Bounds on the charge gap of a C₈H₈ hydrocarbon with one pentagon in the extended Hubbard model

The molecule is C₈H₈, with the SMILES C=C1C=CC(=C)C1=C. Its eight carbons, numbered in that order, have one π orbital each, and the eight bonds are 1–2–3–4–5–6, 7–8, 2–7 and 5–7. The Hamiltonian is H = −t Σ hᵢⱼ + U Σ nᵢ↑nᵢ↓ + V Σ (nᵢ − 1)(nⱼ − 1), where hᵢⱼ = Σσ (c†ᵢσ cⱼσ + h.c.) hops along a bond. Here t = 1, U = 4 and V = 1.5 on the bonds, so energies are in units of t.

E(N) is the lowest energy of this finite lattice model with N π electrons and any spin. We bound Δ = E(9) + E(7) − 2E(8), the model's ionization energy less its electron affinity.

Bounds are rounded outwards (lower ones down, upper ones up). Differences and percentages come from the printed numbers.

The Hückel levels are −2.2904, −1.2470, −1, −0.3620, 0.4450, 0.5828, 1.8019 and 2.0696, so eight free electrons close a shell below a gap of 0.8070. Atom by atom, the frontier orbitals are (0.52, 0.19, −0.30, −0.30, 0.19, 0.52, −0.16, −0.43) at −0.3620 and (0.52, −0.23, −0.42, 0.42, 0.23, −0.52, 0, 0) at 0.4450. The interaction alone is least for occupations such as 11111110, 11111111 and 21111111, with 7, 8 and 9 electrons.

energy | N = 7 | N = 8 | N = 9 | second difference
free electrons | −9.4368 | −9.7988 | −9.3538 | 0.8070
least interaction energy | 0 | 0 | 4 | 4
best determinant found (upper bounds) | −5.938 | −4.759 | −2.070 | 1.510
Lanczos vector (upper bounds) | −6.773 | −5.766 | −2.721 | 2.038

The Lanczos vectors have spins 1/2, 0 and 1/2. To prove Δ > 0, lower bounds on E(7) and E(9) must add up to more than 2×(−5.766) = −11.532. For each N we minimize ⟨H⟩ over moments for which ⟨A†B⟩ is a positive semidefinite matrix and ⟨A†(Σnᵢ − N)⟩ = 0, averaging over the symmetry (1↔6, 2↔5, 3↔4), and verify the dual solution in interval arithmetic. For N = 7 and 9 every multiplet has a member with total Sᶻ = ½, so that is fixed too. Rung 0 draws A and B from 1, cᵢσ, nᵢ, nᵢ↑nᵢ↓, cᵢ↑cᵢ↓ and the spins Sᵢ, and each later rung adds a family, all together with adjoints, spin-rotated images and i ↔ j.

rung | added | most moments | seconds | E(7) ≥ | E(8) ≥ | E(9) ≥ | Δ ≥ | Δ ≤
0 | – | 214 | 0.4 | −10.306 | −9.793 | −6.258 | −5.032 | 10.092
1 | nᵢ↓cᵢ↑ on the 8 atoms | 304 | 0.5 | −9.068 | −7.796 | −5.137 | −2.673 | 6.098
2 | c†c and cc on all 28 pairs (the D, Q and G conditions) | 1804 | 45 | −7.110 | −5.984 | −3.135 | 1.287 | 2.474
3 | Sᶻᵢcⱼ↑ + S⁻ᵢcⱼ↓ on the 8 bonds | 2006 | 43 | −7.107 | −5.974 | −3.132 | 1.293 | 2.454
4 | nᵢcⱼ↑ on the 8 bonds | 2377 | 54 | −7.072 | −5.942 | −3.084 | 1.376 | 2.390
5 | c†ⱼ↓cᵢ↑cᵢ↓ on the 8 bonds | 2873 | 63 | −7.031 | −5.921 | −3.032 | 1.469 | 2.348
6 | Sᶻᵢcₖ↑ + S⁻ᵢcₖ↓ on the 11 pairs i, k two bonds apart | 3827 | 107 | −7.001 | −5.894 | −2.988 | 1.543 | 2.294

Rung 2 is the first to prove Δ > 0. By the last, eight electrons are favoured over both 7 and 9 for every chemical potential between −5.766 + 7.001 = 1.235 and −2.988 + 5.766 = 2.778. From rung 2 on, the interaction provably widens the free gap of 0.8070. Rung 6 shows that the determinants' 1.510 is too low. The last brackets on the three energies are 0.228, 0.128 and 0.267 wide, which makes that on Δ 0.751 wide, or 37% of the trial states' |Δ|.

Rung 5 gives these bounds when it is told less about the sector.

rung 5 with | E(7) ≥ | E(8) ≥ | E(9) ≥ | Δ ≥ | Δ ≤
no condition on Sᶻ | −7.104 | −5.921 | −3.086 | 1.342 | 2.348
only ⟨Σnᵢ⟩ = N | −7.108 | −5.922 | −3.089 | 1.335 | 2.350

These are some of the last rung's uncertified moments, with the symmetry-averaged trial states' in brackets.

moment | N = 7 | N = 8 | N = 9
⟨n₁⟩ | 0.817 (0.810) | 0.995 (0.994) | 1.151 (1.149)
⟨n₂⟩ | 0.917 (0.923) | 1.002 (1.000) | 1.097 (1.111)
⟨n₃⟩ | 0.885 (0.886) | 1.007 (1.006) | 1.146 (1.185)
⟨n₇⟩ | 0.941 (0.949) | 1.002 (1.003) | 1.078 (1.018)
⟨n₈⟩ | 0.821 (0.814) | 0.992 (0.995) | 1.132 (1.090)
Σ⟨nᵢ↑nᵢ↓⟩ | 0.831 (0.906) | 1.115 (1.132) | 1.787 (1.864)

For other values of V rung 4 gives:

V | E(7) | E(8) | E(9) | Δ ≥ | trial Δ | Δ ≤
0 | [−5.766, −5.529] | [−4.626, −4.476] | [−1.818, −1.544] | 1.368 | 1.879 | 2.179
0.5 | [−6.096, −5.847] | [−4.982, −4.835] | [−2.139, −1.847] | 1.435 | 1.976 | 2.270
1 | [−6.529, −6.249] | [−5.415, −5.256] | [−2.559, −2.228] | 1.424 | 2.035 | 2.353
2 | [−7.793, −7.480] | [−6.632, −6.420] | [−3.782, −3.391] | 1.265 | 1.969 | 2.393
4 | [−15.189, −14.735] | [−14.406, −12.816] | [−11.187, −10.733] | −0.744 | 0.164 | 3.344